Closed-form bounds for a 16-site piece of the square lattice in the Hubbard model

The sites, with one orbital each, lie on a square grid:

 1   2   3   4   5
         6   7   8   9
            10      11  12
            13  14  15  16

The 19 nearest-neighbour bonds are 1–2–3–4–5, 6–7–8–9, 11–12, 13–14–15–16, 3–6, 4–7, 5–8, 7–10, 9–11, 10–13, 11–15 and 12–16. The Hamiltonian is H = −t Σ hᵢⱼ + U Σ nᵢ↑nᵢ↓, where hᵢⱼ = Σσ (c†ᵢσ cⱼσ + h.c.) hops along a bond. Here t = 1 and U = 6, so energies are in units of t.

We bracket E₀, the lowest energy of this finite lattice model with 16 electrons, from the bond graph and its spectrum. Working figures are rounded, while bounds come from interval arithmetic.

Bounds are rounded outwards (lower ones down, upper ones up), and working figures to the nearest. Gaps and percentages come from the printed bounds.

The graph is bipartite, with the eight sites 1, 3, 5, 7, 9, 12, 13 and 15 on one sublattice and eight on the other, so by Lieb's theorem the ground state has spin 0. Its adjacency matrix A has no zero eigenvalues, and the eigenvalues are ±x, where y = x² solves y⁸ − 19y⁷ + 135y⁶ − 456y⁵ + 778y⁴ − 656y³ + 255y² − 37y + 1 = 0. So x = 2.66949, 2.27650, 1.58473, 1.55585, 0.93412, 0.78106, 0.49209 and 0.18589. Dropping the repulsion gives E₀ ≥ −2Σx ≥ −20.960.

At half filling the repulsion equals 3Σ(nᵢ − 1)². Shared equally among each site's bonds, it leaves 19 dimers, whose lowest states are singlets at w/2 − √(w²/4 + 4), with w the mean of 6/degree over the two ends.

degrees | bonds | w | energy ≥
1 and 2 | 1 | 9/2 | −0.7604
2 and 2 | 3 | 3 | −1.0000
2 and 3 | 9 | 5/2 | −1.1085
2 and 4 | 2 | 9/4 | −1.1697
3 and 3 | 2 | 2 | −1.2361
3 and 4 | 2 | 7/4 | −1.3081

These add up to −21.1647, worse than dropping the repulsion. Give each site all of its repulsion and half of each hop. Its d neighbours act as one orbital with hopping √d/2, so that star's lowest energy is 1.5 − √(2.25 + d). With one of degree 1, nine of degree 2, five of degree 3 and one of degree 4, E₀ ≥ −0.3028 − 9×0.5616 − 5×0.7913 − 1.0000 = −10.3137.

Langer and Mattis's bound splits H − 24 by spin, into two copies of Tσ + 1.5Σsᵢ(nᵢσ − ½), where Tσ is one spin's hopping and sᵢ = 2nᵢ,−σ − 1 = ±1 is conserved. With s the diagonal matrix of those signs, each is at least −½tr√(A² + 2.25 − 1.5(As + sA)). Changing sign on one sublattice reverses only the last term, so by concavity it can be dropped:
E₀ ≥ 24 − tr√(A² + 2.25) ≈ 24 − 2(3.06205 + 2.72625 + 2.18206 + 2.16117 + 1.76708 + 1.69117 + 1.57866 + 1.51147) = −9.35982, and the certified bound is E₀ ≥ −9.360.

For upper bounds, let the two spins fill the negative levels of −A with opposite staggered potentials ±Δ. At Δ = 2.7, with ω = √(x² + Δ²), each eigenvalue ±x contributes −x²/ω to the hopping energy and Δ/ω to the total staggered moment.

x | eigenvalues | ω | x²/ω | Δ/ω
2.66949 | 2 | 3.79686 | 1.87686 | 0.71111
2.27650 | 2 | 3.53164 | 1.46744 | 0.76452
1.58473 | 2 | 3.13071 | 0.80217 | 0.86242
1.55585 | 2 | 3.11619 | 0.77680 | 0.86644
0.93412 | 2 | 2.85702 | 0.30542 | 0.94504
0.78106 | 2 | 2.81070 | 0.21705 | 0.96061
0.49209 | 2 | 2.74448 | 0.08823 | 0.98379
0.18589 | 2 | 2.70639 | 0.01277 | 0.99764

The hopping energy is −11.09348, and the moment per site is m = 0.886446. Each site's double occupancy is (1 − mᵢ²)/4, and uneven moments only lower the total, so this spin-density wave's repulsion is at most 24(1 − m²) ≈ 5.14112, and E₀ ≤ −5.952. A self-consistent unrestricted determinant reaches −5.972, with |n↑ − n↓| = 0.94 (1), 0.90 (5, 6, 12, 16), 0.89 (2, 9, 10, 13, 14), 0.86 (4), 0.85 (3, 8, 11, 15) and 0.82 (7) on the sites in brackets.

A product of singlets puts the two-electron ground state on 1–2, 3–6, 4–5, 7–10, 8–9, 11–15, 12–16 and 13–14 (3 − √13 = −0.6056 each). The other 11 bonds average to zero, so E₀ ≤ −4.844.

With the unrestricted determinant, −9.360 ≤ E₀ ≤ −5.972, a gap of 57% of that state's binding energy from separate sites. Redoing the closed-form constructions at other U, with Δ retuned (to 0, the free determinant, for U ≤ 1), gives:

U | E₀ ≥ | ≤ spin-density wave | ≤ product of singlets | gap to the best of these
0.5 | −19.137 | −18.959 | −14.124 | 0.94%
1 | −17.605 | −16.959 | −12.492 | 3.8%
2 | −15.130 | −13.160 | −9.888 | 15%
4 | −11.659 | −8.362 | −6.627 | 39%
8 | −7.749 | −4.581 | −3.777 | 69%
16 | −4.447 | −2.352 | −1.969 | 89%